Proving the ground-state spin of a triangle of two-orbital ions with nine electrons as the hopping varies

The cluster has six orbitals and nine electrons, with model parameters in eV:
- ions A, B and C: orbitals a and b at ε = 0, with b raised by 0.5; U = 2, J = 0.3
Each atom has Σ εᵢnᵢ + U Σ nᵢ↑nᵢ↓, plus Kanamori's (U − 5J/2)nᵢnⱼ − 2J Sᵢ·Sⱼ + J(c†ᵢ↑c†ᵢ↓cⱼ↓cⱼ↑ + h.c.) for each pair of its orbitals. The hopping −t Σσ (c†ᵢσ cⱼσ + h.c.) has t = 0.6 for A(a)–B(a), B(a)–C(a) and A(a)–C(a); t = 0.3 for A(b)–B(b), B(b)–C(b) and A(b)–C(b).

Let H(λ) be this Hamiltonian with every hopping multiplied by λ. E(S) is the finite model's lowest energy with nine electrons and total spin S. Which spin is lowest at each point of 0.8 ≤ λ ≤ 1.6?

Lower bounds are rounded down (after a tiny safety margin that can shift even round values), intervals where the spin is proved are rounded inwards, and those that contain a crossing outwards. Percentages come from the printed intervals.

Values on a grid prove nothing in between, but each E is a minimum of functions linear in λ, and so is concave. It therefore lies above the chord through any two lower bounds, between their points, and below the straight line ⟨H(λ)⟩ of any one trial state, whose slope is that state's hopping energy per unit λ. The lower bounds below come from verified Cholesky factorizations (the numbers of multiplets are 70 for S = 1/2 and 20 for S = 3/2; 0.04 s in all), and the lines from the lowest state at each point, rounded upwards.

λ | E(1/2) ≥ | line above E(1/2) | E(3/2) ≥ | line above E(3/2)
0.8 | 14.8310 | 15.1569 − 0.4072λ | 14.9999 | 15.0001
1.165 | 14.6545 | 15.3035 − 0.5569λ | 14.6554 | 15.8849 − 1.0553λ
1.2 | 14.6348 | 15.3202 − 0.571λ | 14.6183 | 15.8932 − 1.0623λ
1.6 | 14.2578 | 15.859 − 1.0007λ | 14.1810 | 15.9695 − 1.1177λ

The lines above E(3/2) from λ = 1.2 and 1.6 meet at λ ≈ 1.3773, at a height of 14.4301. The rival chord, under E(1/2), is at 14.4677 there and clears both ends too, so S = 3/2 on that whole interval. Between λ = 1.2 and 1.165, the chord under E(1/2) minus the line 15.8932 − 1.0623λ above E(3/2) goes from 0.01636 to −0.0011205, which gives S = 3/2 from 1.2 down to 1.168. The points were chosen one at a time, each near the middle of a long stretch that was still open. Using every interval's chords and the lines from its two ends, they decide this much:

point added | proved | share of the range left open
0.8 and 1.6 | S = 1/2 on (0.8, 1.073); S = 3/2 on (1.41, 1.6) | 42%
1.2 | S = 1/2 on (0.8, 1.156); S = 3/2 on (1.172, 1.6) | 2.0%
1.165 | S = 1/2 on (0.8, 1.1663); S = 3/2 on (1.167, 1.6) | 0.088%

The doublet and the quartet cross somewhere in 1.1663 ≤ λ ≤ 1.1670. At λ = 1.165 their lines' slopes are −0.5569 and −1.0553, so raising λ favours the quartet.